An exciton in a dielectric quantum well

Both carriers lie in the midplane of a slab of width L = 2, with 4 times its surroundings' permittivity, so v = 1/r + 2Σ 0.6ⁿ/√(r² + 4n²) over n ≥ 1. In excitonic units the relative motion in the continuum plane has H = −½∇² + V, with V = −v. Enclose E, the third level with angular momentum m = 1.

Bounds are rounded outwards (lower ones down, upper ones up), and coefficients so as to lower each tangent and raise the parabola. Gaps and percentages come from the printed numbers.

On radial functions, with measure r dr, H = −½(d²/dr² + (1/r)d/dr) + 0.5/r² + V. Near 0, v ≈ 1/r + 0.9163, and far out v ≈ 4/r − 60/r³. Since V ≥ −4/r, the Coulomb level with two nodes, n = 7/2, gives E ≥ −4²/(2·3.5²) = −32/49. V is convex in 1/r, so it lies above its tangent at r = 5, −0.1517 − 2.479/r. Hence E ≥ −0.1517 − 2.479²/(2·3.5²) ≥ −0.4026. V is concave in r², so it lies below the parabola −0.4858 + 0.001235r² that touches at r = 11. Its frequency is ω = √0.00247, so E ≤ −0.4858 + 6ω ≤ −0.1876.

Some values, each from the unrounded v:
r | r·v | V | tangent | parabola
0.2 | 1.18 | −5.91 | −12.5 | −0.486
0.8 | 1.70 | −2.12 | −3.25 | −0.485
2 | 2.43 | −1.22 | −1.39 | −0.481
4 | 3.06 | −0.765 | −0.771 | −0.466
6 | 3.37 | −0.561 | −0.565 | −0.441
8 | 3.55 | −0.443 | −0.462 | −0.407
10 | 3.66 | −0.366 | −0.400 | −0.362
20 | 3.88 | −0.194 | −0.276 | 0.00820
40 | 3.97 | −0.0991 | −0.214 | 1.49

Temple's E ≥ ⟨H⟩ − variance/(ρ − ⟨H⟩) needs a floor ρ under all but three levels of m = 1. The tangent at r = 7, with n = 9/2, gives −0.0882 − 2.852²/(2·4.5²) ≥ −0.2891. Counting nodes in a staircase below V gives ρ = −0.2322.

Lehmann's and Ritz's bounds from r (1 + (α − 2/3)r)exp(−αr), with a geometric sequence of α chosen afresh in each row. The moments (uncertified) are Ritz's, and the variance is that of the mixture with the highest Temple bound. Gaps are relative to the binding at the best upper bound.
functions | first α | ratio | ⟨r⟩ | ⟨v⟩ | variance | lower | upper | gap/binding | seconds, given the α
3 | 0.54 | 1.2 | 9.49 | 0.465 | 8.0e-4 | −0.3296 | −0.3204 | 0.028 | 0.04
4 | 0.6 | 1.2 | 8.77 | 0.514 | 3.9e-4 | −0.3268 | −0.3240 | 0.0086 | 0.02
5 | 0.6 | 1.2 | 8.30 | 0.535 | 1.6e-4 | −0.32623 | −0.32576 | 0.0014 | 0.03
7 | 0.5 | 1.2 | 8.22 | 0.536 | 8.1e-6 | −0.326127 | −0.326095 | 9.8e-5 | 0.03
10 | 0.4 | 1.2 | 8.22 | 0.536 | 4.1e-8 | −0.32610541 | −0.32610505 | 1.1e-6 | 0.04
14 | 0.2 | 1.2 | 8.22 | 0.536 | 8.1e-10 | −0.3261051313 | −0.3261051232 | 2.5e-8 | 0.06

So −0.3261051313 ≤ E ≤ −0.3261051232. Half of the variance comes from r < 6.4 with three functions, and from r < 20 with 14. Relative to the binding energy, the earlier lower bounds fall short of the best upper one by 100% (Coulomb) and 23% (tangent).

Some low levels:
m, level | tangent | parabola | lower | upper
0, 1 | −2.915 | −1.351 | −2.89068 | −2.89067
1, 1 | −0.957 | −0.736 | −0.90027 | −0.90026
0, 2 | −0.957 | −0.482 | −0.84707 | −0.84706
2, 1 | −0.591 | −0.482 | −0.56090 | −0.56089
1, 2 | −0.591 | −0.339 | −0.50471 | −0.50470
0, 3 | −0.591 | −0.248 | −0.47633 | −0.47632
So 2p lies at least 0.0531 below 2s, with which 1/r makes it degenerate. The first two s levels' upper bounds give binding energies in the ratio 3.4, against 9 for 1/r.